Sums of squares for the gap of a 6-state chain with a matrix-product ground state

On an infinite chain with the states |0⟩, |1⟩, |2⟩, |3⟩, |4⟩, |5⟩, Ω has amplitudes ⋯A(s₁)A(s₂)⋯, where
A(0) = [[0,0,0], [0,0,1], [0,0,0]]
A(1) = [[0,0,0], [1,0,0], [0,1,0]]
A(2) = [[0,0,0], [0,0,0], [1,0,0]]
A(3) = [[0,1,0], [0,0,1], [0,0,0]]
A(4) = [[2,0,0], [0,0,0], [0,0,0]]
A(5) = [[0,0,2], [0,0,0], [0,2,0]]
In H = Σhᵢ, each h projects 2 adjacent sites on the kernel of their density matrix in Ω. Bound the bulk gap Δ.

All bounds are rounded outwards (lower ones down, upper ones up). The percentage width comes from the printed bounds, as does the percentage after “at least”, which is rounded down.

The entries of A(s₁)A(s₂) give the 2-site states that occur in Ω:
(1,1): |31⟩ + 4|44⟩ + 2|52⟩
(1,2): 2|43⟩ + 2|51⟩ + 4|55⟩
(1,3): |30⟩ + |33⟩ + 4|45⟩
(2,1): |02⟩ + 2|14⟩ + |32⟩
(2,2): |01⟩ + 2|05⟩ + |13⟩ + |31⟩ + 2|35⟩
(2,3): 2|15⟩
(3,1): |11⟩ + 2|24⟩ + 2|51⟩
(3,2): |23⟩
(3,3): |10⟩ + |13⟩ + 2|25⟩ + 2|50⟩ + 2|53⟩
They span 9 of 36 dimensions. Products of length 2 span all 3×3 matrices and 3 sites have exactly 9 zero-energy states. So on any longer stretch those differ only by their end indices, and Ω is the infinite chain's only one. The range of h, split into the parts P that it does not mix, is the orthogonal complement, spanned by these vectors:
P₁: |00⟩; |03⟩; |04⟩; |12⟩; |20⟩; |21⟩; |22⟩; |34⟩; |40⟩; |41⟩; |42⟩; |54⟩
P₂: |05⟩ − |35⟩; |25⟩ − |50⟩; |25⟩ − |53⟩; |01⟩ + |10⟩ − |13⟩; |01⟩ − |05⟩ − |10⟩ + |13⟩; |01⟩ − |10⟩ − |13⟩ + |25⟩; |44⟩ − 2|52⟩; |05⟩ − 2|31⟩ + |52⟩
P₃: |02⟩ − |32⟩; |02⟩ − |14⟩ + |32⟩
P₄: |24⟩ + |43⟩ − |51⟩; |24⟩ − |43⟩ − |51⟩ + |55⟩; 2|11⟩ − |24⟩
P₅: |30⟩ − |33⟩; 2|30⟩ + 2|33⟩ − |45⟩

The transfer map E(X) = ΣA(s)XA(s)ᵀ is [[4,1,4], [1,0,2], [1,5,0]] on X₁₁,X₂₂,X₃₃ and [[0,1,0], [1,0,0], [0,4,0]] on X₁₂,X₂₃,X₃₁ (likewise transposed). From (x + 3)(x + 1)²x²(x − 1)³(x − 6) = 0 its top eigenvalue is λ = 6, with left eigenvector L = diag(1, 1, 1) and right R = diag(26, 8, 11). The next in modulus is −3, so the correlation length is 1.44.

One site has density matrix [[11,0,0,11,0,0], [0,34,0,0,0,16], [0,0,26,0,0,0], [11,0,0,19,0,0], [0,0,0,0,104,0], [0,16,0,0,0,76]]/270. A single mode Σₓe^(ikx)(Oₓ − ⟨O⟩)Ω is orthogonal to Ω, so Δ is at most its energy f/S, where f and S are the Fourier sums over all x of ⟨O₀†HOₓ⟩ and of the connected Cₓ = ⟨O₀†Oₓ⟩. Cₓ and S come from unrounded values. The 9 best distinct bounds from the |s⟩⟨t|, with k the best multiple of π/2 or π/3 for each O:
O | ⟨O⟩ | C₀, C₁, C₂ | f | k | S | Δ ≤
|0⟩⟨0| | 11/270 | 0.0391, −0.00166, 0.00400 | 0.05488 | π | 55/972 | 0.970
|1⟩⟨1| | 17/135 | 0.110, 7/36450, −0.00824 | 0.1160 + 0.01376 cos k | 2π/3 | 0.1237 | 0.883
|1⟩⟨2| | 0 | 13/135, 0, 13/4860 | 0.0834 | 0 | 481/4725 | 0.820
|3⟩⟨0| | 11/270 | 0.0391, −0.00166, 0.00400 | 0.0547 | π | 55/972 | 0.967
|4⟩⟨4| | 52/135 | 0.237, 0.108, 0.0228 | 0.2036 + 0.1206 cos k | 0 | 0.5046 | 0.643
|5⟩⟨0| | 0 | 11/270, 0, 0 | 0.02893 | 0 | 11/270 | 0.711
|5⟩⟨1| | 8/135 | 0.122, −64/18225, 56/18225 | 0.1254 − 0.01232 cos k | 0 | 0.1198 | 0.944
|5⟩⟨3| | 0 | 19/270, 0, 11/2430 | 0.0484 + (44/61695) cos k | π | 251/3150 | 0.599
|5⟩⟨5| | 38/135 | 0.202, −4/18225, −0.0167 | 0.1873 − 0.002800 cos k | π/2 | 0.2304 | 0.813
Optimizing a plane wave of one tensor B that replaces the A's on 1, 2 sites (45, 270 parameters, 0.2 s) gives Δ ≤ 0.131, 0.128 at k = π.

Lower bounds. Let εₘ be the least nonzero level of m consecutive terms with open ends. Terms more than 1 apart commute, so their products are ≥ 0, and ‖h‖ ≤ 1. Squaring the block and adding its translates, as Knabe did, then gives Δ ≥ (mεₘ − 1)/(m − 1), which no length below makes positive. More flexibly, a semidefinite program makes Σᵢⱼhᵢhⱼ/(m − |i − j|) − γΣhᵢ/m + Y⊗1 − 1⊗Y ≥ 0 on the block, where Y acts on the excited states of m − 1 terms, within each class of strings that they connect. Over all translates Y cancels and only distant products are missing, so H² ≥ γH and Δ ≥ γ.
m | largest matrix | εₘ ≥ | unknowns in Y | γ | seconds
2 | 63 | 0.1081 | 60 | fails (≈ −0.12) | 0.2
3 | 399 | 0.1098 | 4069 | 0.113 | 36

What mattered at m = 3. Each version of that inequality is limited by a worst block state (uncertified), whose products at distance 0, 1, … add up to about the best γ, in units of its energy. With Y = 0 it has 1, 50, 49% of its energy on successive terms, whereas Y forces equal shares.
version | % of its energy in the leading parts of h | products by distance | γ
Y = 0 | P₄: 38, P₁: 34, P₂: 28, the rest: <1 | 1.000, −1.337, 0.005 | none
no products beyond distance 1 | P₄: 39, P₁: 31, P₂: 27, P₃: 2, the rest: 1 | 1.0000, −0.9977 | 0.00226
full | P₂: 53, P₄: 30, P₃: 9, P₅: 5, the rest: 3 | 1.000, −0.903, 0.017 | 0.113
The best trial state puts 2, 55, 9, 29, 5% of its energy in P₁, P₂, P₃, P₄, P₅.

So 0.113 ≤ Δ ≤ 0.128, a width of 12% of the upper bound. The level ε₃ ≤ 0.1099, with 1, 50, 49% of its energy on successive terms, lies at least 2.7% below Δ: the ends put it inside the bulk gap. A ring of 5 sites has gap 0.209 (uncertified), but these bounds are for the infinite chain.